Free energy of a spin-2 Heisenberg cluster on a wheel of 3 spokes

Quantum spins a, b, c, d of size 2 have H = ΣJ S·S′ = a·b + a·d + b·c + c·d + 2 (a·c + b·d). With ħ and Boltzmann's constant 1, bound F = −T ln Z at T = 8.

Bounds are rounded outwards (lower ones down, upper ones up), and the gaps between them come from the printed numbers.

There are 5⁴ = 625 states. With X = S(S + 1) = 6, the means mₙ of Hⁿ over them are m₁ = 0, m₂ = ΣJ²XX′/3 = (4×6² + 2×4×6²)/3 = 144 and, with four triangles, abc, abd, acd and bcd, m₃ = (2/3)ΣΠ(JX) − ΣJ³XX′/6 = (2/3)(4×432) − 720/6 = 1032. Exact integer traces give the next ones as 311136/5, 1061736, 211292544/5, 5150577432/5.

Adding angular momenta, b·(a + c) ≥ −10, 2 a·c ≥ −12, d·(a + c) ≥ −10 and 2 b·d ≥ −12, so H ≥ −44. Parallel spins give the ceiling 32.

Z/625 is the mean over the spectrum of φ(x) = exp(−(1/8)x), whose derivatives alternate in sign. A Gauss, Radau or Lobatto rule replaces the spectrum by a few weighted nodes with the same first K moments. It fixes none, one or both of those two ends as nodes, and the others are the roots of an orthogonal polynomial. By Hermite's remainder it overestimates Z if it has a node at −44, and otherwise underestimates it.
K = 2: Radau gives (9/130) φ(−44) + (121/130) φ(36/11) ≈ 16.940 + 0.618, so F ≥ −74.427.
   Radau gives (64/73) φ(−9/2) + (9/73) φ(32) ≈ 1.539 + 0.002, so F ≤ −54.961.
K = 3: Lobatto gives 0.023325 φ(−44) + 0.8843 φ(−345/158) + 0.09241 φ(32) ≈ 5.707 + 1.162 + 0.002, so F ≥ −66.921.
   Gauss, from the roots of 6x² − 43x − 864, gives 0.64306 φ(−8.9403) + 0.35694 φ(16.107) ≈ 1.9660 + 0.0477, so F ≤ −57.101.
K = 4: Radau, from the roots of 145x² − 1756x − 18534, gives 0.006911 φ(−44) + 0.71912 φ(−6.7700) + 0.2740 φ(18.88) ≈ 1.6911 + 1.6762 + 0.0259, so F ≥ −61.277.
   Radau, from the roots of 2440x² + 10926x − 223503, gives 0.44659 φ(−12.068) + 0.5047 φ(7.590) + 0.04871 φ(32) ≈ 2.0186 + 0.1954 + 0.0009, so F ≤ −57.863.
K = 5: Lobatto, from the roots of x² + 0.619136x − 100.025, gives 0.002081 φ(−44) + 0.52643 φ(−10.316) + 0.4289 φ(9.696) + 0.04261 φ(32) ≈ 0.509 + 1.911 + 0.128 + 0.001, so F ≥ −58.988.
   Gauss, from the roots of x³ − 13.702x² − 333.94x + 941.06, gives 0.313358 φ(−14.2855) + 0.5684 φ(2.594) + 0.1182 φ(25.39) ≈ 1.8688 + 0.4110 + 0.0049, so F ≤ −58.111.
K = 6: Radau, from the roots of x³ − 18.7853x² − 272.374x + 1590.84, gives 0.0007617 φ(−44) + 0.390441 φ(−12.6588) + 0.5128 φ(4.699) + 0.09595 φ(26.75) ≈ 0.1864 + 1.9000 + 0.2850 + 0.0034, so F ≥ −58.422.
   Radau, from the roots of x³ + 3.0679193x² − 258.84423x − 595.03901, gives 0.1952679 φ(−16.54145) + 0.553108 φ(−2.283) + 0.219116 φ(15.757) + 0.0325081 φ(32) ≈ 1.54388 + 0.73578 + 0.03057 + 0.00060, so F ≤ −58.202.

Twenty traces took 0.2 s. Gaps are relative to −T ln 625 − F, which is 6.72 at the last row's midpoint, and K = 11 is skipped.
K | F ≥ | F ≤ | gap
6 | −58.422 | −58.202 | 3.3%
7 | −58.251 | −58.217 | 0.51%
8 | −58.2303 | −58.2229 | 0.11%
9 | −58.22428 | −58.22347 | 0.012%
10 | −58.22381 | −58.22364 | 0.0025%
12 | −58.2236618 | −58.2236594 | 3.6×10⁻⁵%
For the lower bound at K = 6, the bond-by-bond floor −48 gives −58.472, and the floor −24.01 from a certified diagonalization gives −58.266.

The susceptibility has χT = tr M²e^(−H/T)/Z, with M = ΣSᶻ. The same rules bound that trace, on the spectrum weighted by M², and it is divided by the opposite bound on Z. The mean of M² over all states is ΣX/3 = 8, that of M²H is (2/9)ΣJXX′ = 64, and higher powers of H give 1744, 36928, 5264816/5, 143566016/5. With K = 12:
T | F ≥ | F ≤ | χT ≥ | χT ≤
32 | −208.093 | −208.092 | 6.276 | 6.277
16 | −106.870 | −106.869 | 5.027 | 5.028
8 | −58.224 | −58.223 | 3.434 | 3.435
4 | −36.393 | −36.389 | 1.913 | 1.917
2 | −29.47 | −27.71 | 0.37 | 4.19